Electrons at fillings 1/4, 3/8 and 5/7 of graphene's N = 1 Landau level, with Yukawa repulsion

Spin-polarized electrons on the infinite plane are confined to graphene's N = 1 Landau level, with ν particles per flux quantum. Lengths are in magnetic lengths ℓ, and energies in e²/ℓ. The pair potential is v(r) = exp(−1.5r)/r, with transform v̂(k) = 2π/√(k² + 2.25). The level's form factor is F = 1 − (1/4)x, with x = k². We bound ε, the least interaction energy per particle less the uniform mean field, in this projected model.

Bounds are rounded outwards: lower ones and their terms down, and upper ones (the trial states' energies) up. Gaps and percentages come from the printed numbers.

The guiding centres Rⱼ have a structure factor s = ⟨|Σⱼ exp(ik·Rⱼ)|²⟩/N ≥ 0, averaged over angles and without the mean density's peak. Write x = k² and [f] = ∫s f exp(−x/2) dx. A particle has on average aₘ = 2ν − 2(−1)ᵐ + [Lₘ] ≥ 0 partners of relative angular momentum m, with Laguerre's Lₘ(x). The statistics make aₘ = 0 for even m. Pairs of holes can't be negative in number either, so aₘ ≥ 8 − 4/ν for odd m. With U = (1 − (1/4)x)² v̂/(4π), ε = ε₀ + [U]/2, where ε₀ = −½∫U exp(−x/2) dx = −0.1366813, rounded down. Since s ≥ 0, any W ≤ U has [W] ≤ [U]. A certificate is a W whose moment the constraints bound from below. Interval arithmetic proves each inequality for all x > 0.

Those are the pair constraints. For three-fermion operators O, ⟨O†O + OO†⟩ ≥ 0 gives matrix conditions on the same unknowns. T2 is for a pair with odd m and a hole with angular momentum j about it, up to some m + j. Its diagonal is aₘ/4 + [ψ] ≥ 1, where ψ = 2(i!/(i + l)!) xˡ Lᵢ⁽ˡ⁾(x)² exp(−x/2), i = min(m, j) and l = |m − j|. T1 is for three particles, up to some total angular momentum, and starts with 3a₁ + a₃ ≥ 16 − 16/(3ν).

ν = 1/4. Use T2 for m = 1 and j = 2, with ψ = x(2 − x)² exp(−x/2).
W = 0.1604L₀ + 0.0706L₁ + 0.0284L₂ + 0.0026L₃ + 0.0072ψ = 0.262 − 0.1352x + 0.0362x²/2 − 0.0026x³/6 + 0.0072ψ ≤ U

x | 0.5 | 1 | 2 | 4 | 6.7 | 9.7 | 15
U | 0.2308 | 0.1560 | 0.0606 | 0 | 0.0761 | 0.2937 | 0.9104
W | 0.2052 | 0.1488 | 0.0605 | −0.0013 | 0.0757 | 0.2905 | 0.8541

So [W] = 0.2384 − 0.524ν + 0.0688a₁ + 0.0026a₃ + 0.0072(a₁/4 + [ψ] − 1), and ε ≥ −0.13669 + 0.05370 = −0.08299.

ν = 3/8.
W = 0.1563L₀ + 0.066L₁ + 0.03L₂ + 0.004L₃ = 0.2563 − 0.138x + 0.042x²/2 − 0.004x³/6 ≤ U

x | 0.5 | 1 | 2 | 2.7 | 4 | 8 | 15
U | 0.2308 | 0.1560 | 0.0606 | 0.0237 | 0 | 0.1562 | 0.9104
W | 0.1925 | 0.1386 | 0.0590 | 0.0237 | −0.0024 | 0.1550 | 0.6613

So [W] ≥ 0.04748 + 0.054a₁ + 0.004(3a₁ + a₃ − 16/9), and ε ≥ −0.13669 + 0.02374 = −0.11295.

ν = 5/7.
W = 0.1633L₀ + 0.0701L₁ + 0.0314L₂ + 0.0043L₃ = 0.2691 − 0.1458x + 0.0443x²/2 − 0.0043x³/6 ≤ U

x | 0.5 | 1 | 2.2 | 4 | 8.5 | 15
U | 0.2308 | 0.1560 | 0.0480 | 0 | 0.1930 | 0.9104
W | 0.2016 | 0.1447 | 0.0479 | −0.0056 | 0.1900 | 0.6471

So [W] ≥ 0.034731 + 0.0701(a₁ − 12/5) + 0.0043(a₃ − 12/5), and ε ≥ −0.136682 + 0.017365 = −0.119317.

Upper bounds come from Hartree–Fock states. Uniform occupation gives νε₀, and each density wave adds its direct energy less its exchange. Laughlin's 1/p state has aₘ = 0 for m < p, so its energy is at most the largest that the constraints then allow. Each crystal starts as named and is iterated towards self-consistency, which changes its pattern where marked. Two crystals that converged poorly, and one with nearly the same aₘ as another, are left out.

State | ν = 1/4 | ν = 3/8 | ν = 5/7
uniform occupation | −0.0341 | −0.0512 | −0.09762
stripes | −0.0661 (period 4.1) | −0.0849 (period 3.9) | −0.11095 (period 4)
triangular Wigner crystal | −0.0760 | −0.0933 | −0.11506 (of holes)
triangular crystal of 2-particle bubbles | −0.0696 (relaxed to a honeycomb) | −0.0731 | −0.10231 (of holes)
Laughlin fluid | −0.0642 (1/3 with quasiholes) | – | –
domains of Laughlin's 1/3 and 2/3 | – | −0.0861 | –

Optimized lower bounds follow, first from the pair constraints up to a given m, and last with one group of them left out.

Constraints | ν = 1/4 | ν = 3/8 | ν = 5/7 | Time
s ≥ 0 alone | −0.1367 | −0.1367 | −0.13669 | –
m ≤ 1 | −0.1179 | −0.1314 | −0.13096 | 0.07 s
m ≤ 3 | −0.0833 | −0.1157 | −0.11922 | 0.08 s
m ≤ 5 | −0.0819 | −0.1142 | −0.11897 | 0.08 s
m ≤ 7 | −0.0819 | −0.1141 | −0.11888 | 0.06 s
m ≤ 11 | −0.0818 | −0.1134 | −0.11884 | 0.09 s
m ≤ 15 | −0.0817 | −0.1134 | −0.11882 | 0.2 s
m ≤ 19 | −0.0817 | −0.1133 | −0.11881 | 0.2 s
pairs and T1 to 15 | −0.0817 | −0.1122 | −0.11881 | 0.2 s
pairs and T2 to 4 | −0.0817 | −0.1133 | −0.11881 | 0.1 s
pairs and T2 to 10 | −0.0814 | −0.1099 | −0.11808 | 0.6 s
pairs and T1 to 15 and T2 to 16 | −0.0810 | −0.1098 | −0.11792 | 2.1 s
m ≤ 19 without the statistics' zeros | −0.0818 | −0.1154 | −0.11891 | –
m ≤ 19 without aₘ ≥ 0 | −0.1312 | −0.1321 | −0.11881 | –
m ≤ 19 without hole pairs | – | – | −0.13456 | –

With gaps relative to the best trial state's gain over uniform occupation:
At ν = 1/4, −0.0810 ≤ ε ≤ −0.0760 (12%); T1 and T2 close 12% of the gap that pairs leave.
At ν = 3/8, −0.1098 ≤ ε ≤ −0.0933 (39%); T1 and T2 close 18% of the gap that pairs leave.
At ν = 5/7, −0.11792 ≤ ε ≤ −0.11506 (16%); T1 and T2 close 24% of the gap that pairs leave.

The first amplitudes at the relaxations' optima are uncertified, and 0 means under 0.0005.

m | 1 | 3 | 5 | 7
pseudopotential Vₘ | 0.0851 | 0.0108 | 0.00179 | 0.000445
ν = 1/4: aₘ with pair constraints | 0 | 0 | 0.60 | 5.27
with T1 and T2 | 0 | 0 | 2.12 | 1.87
in the best trial state | 0.06 | 0.54 | 1.42 | 1.78
ν = 3/8: aₘ with pair constraints | 0 | 1.37 | 4.63 | 0.56
with T1 and T2 | 0 | 2.38 | 2.22 | 1.18
in the best trial state | 0.46 | 1.80 | 2.13 | 1.34
ν = 5/7: aₘ with pair constraints | 2.40 | 2.40 | 3.49 | 3.83
with T1 and T2 | 2.40 | 2.59 | 3.55 | 3.01
in the best trial state | 2.45 | 2.76 | 3.12 | 3.10